First stop band of a dielectric stack of four layers

An infinite stack of period 1 has thicknesses d = 0.5, 0.1, 0.1 and 0.3 and permittivities ε = 2.25, 3, 4 and 1. Let ν be the period over the vacuum wavelength, and λ = (2πν)². At normal incidence −(p u′)′ = λ w u, with p = 1 and w = ε. Bound the edges ν₁ and ν₂ of the first gap.

Bounds are rounded outwards (lower ones down, upper ones up). Percentages come from the printed numbers, and those after “at least” are rounded down.

The edges are the two lowest antiperiodic eigenvalues λⱼ = 1/xⱼ, and by Hadamard's theorem the period's transfer matrix has (2 + tr T)/4 = Π(1 − λxⱼ). A layer with r = d/p, m = wd and φ² = λrm multiplies (u, pu′) by [[cos φ, r sin φ/φ], [−λm sin φ/φ, cos φ]]. The running product T is a power series with exact rational coefficients, shown here cut short and rounded:

through layer | r | m | T₁₁ | T₁₂ | T₂₁ | T₂₂
1 | 0.5 | 1.125 | 1 − 0.28125λ + 0.013184λ² | 0.5 − 0.046875λ | −1.125λ + 0.10547λ² | 1 − 0.28125λ + 0.013184λ²
2 | 0.1 | 0.3 | 1 − 0.40875λ + 0.028549λ² | 0.6 − 0.083λ | −1.425λ + 0.20822λ² | 1 − 0.44625λ + 0.032252λ²
3 | 0.1 | 0.4 | 1 − 0.57125λ + 0.058563λ² | 0.7 − 0.14029λ | −1.825λ + 0.40289λ² | 1 − 0.70625λ + 0.076044λ²
4 | 0.3 | 0.3 | 1 − 1.1638λ + 0.21368λ² | 1 − 0.38817λ | −2.125λ + 0.66089λ² | 1 − 0.96125λ + 0.15340λ²

The full, unrounded product has
(2 + tr T)/4 ≈ 1 − 0.53125 λ + 0.09177122 λ² − 0.006247498 λ³ + 0.0002266640 λ⁴ − 5.107325×10⁻⁶ λ⁵ + …

The xⱼ are the Green's operator's eigenvalues, all positive, and Newton's identities give its traces sₙ = Σ xⱼⁿ:
s₁ = Σr Σm/4 = 1×2.125/4 = 0.53125
s₂ ≈ 0.53125 s₁ − 0.09177122 × 2 ≈ 0.09868412
s₃ ≈ 0.53125 s₂ − 0.09177122 s₁ + 0.006247498 × 3 ≈ 0.02241497
s₄ ≈ 0.53125 s₃ − 0.09177122 s₂ + 0.006247498 s₁ − 0.0002266640 × 4 ≈ 0.005263918
s₅ ≈ 0.53125 s₄ − 0.09177122 s₃ + 0.006247498 s₂ − 0.0002266640 s₁ + 5.107325×10⁻⁶ × 5 ≈ 0.001261058

Since x₁ ≤ s₁, ν₁ ≥ 0.218 (Lyapunov, Krein). The ratio sₙ/sₙ₋₁ bounds x₁ from below, being a weighted mean of the xⱼ. Likewise the roots of (s₃ − xs₂)(s₅ − xs₄) = (s₄ − xs₃)² are Ritz values, and bound x₁ and x₂ from below. From these s₂ to s₅, x² − 0.378992x + 0.0327426 ≈ 0, so x₁ ≥ 0.24576 and x₂ ≥ 0.133. Each leaves less of s₅ for the other: x₁⁵ + x₂⁵ ≤ s₅, with x₂ ≤ x₁, gives x₁ ≤ 0.26136 and x₂ ≤ 0.206. The exact traces confirm all four. Without rounding, in terms of ν = 1/(2π√x), and ending at other traces, against a true gap of about 0.05899 (uncertified, from the roots of 2 + tr T):

last trace | ν₁ | ν₂ | share of the gap proved
1 | ≥ 0.218 | ≥ 0.308 | none
2 | [0.283, 0.370] | ≥ 0.337 | none
3 | [0.299, 0.334] | ≥ 0.339 | 8.48%
4 | [0.306, 0.328] | [0.342, 0.873] | 23.7%
5 | [0.3113, 0.3211] | [0.351, 0.437] | 50.7%
6 | [0.3147, 0.3164] | [0.367, 0.382] | 85.8%
7 | [0.31538, 0.31555] | [0.3732, 0.3754] | 97.7%
8 | [0.315449, 0.315465] | [0.37429, 0.37457] | 99.7%
9 | [0.3154553, 0.3154568] | [0.374425, 0.374462] | 99.96%

Nine traces take 15 ms and forbid 0.3154568 < ν < 0.374425, a band 17% as wide as its central frequency. By their upper bounds, the two edges supply at least 47% and 34% of s₁, and 73% and 26% of s₃. The travel time is Σ√(rm) ≈ 0.750 + 0.173 + 0.200 + 0.300, so Bragg's condition gives ν ≈ 0.351, inside the gap.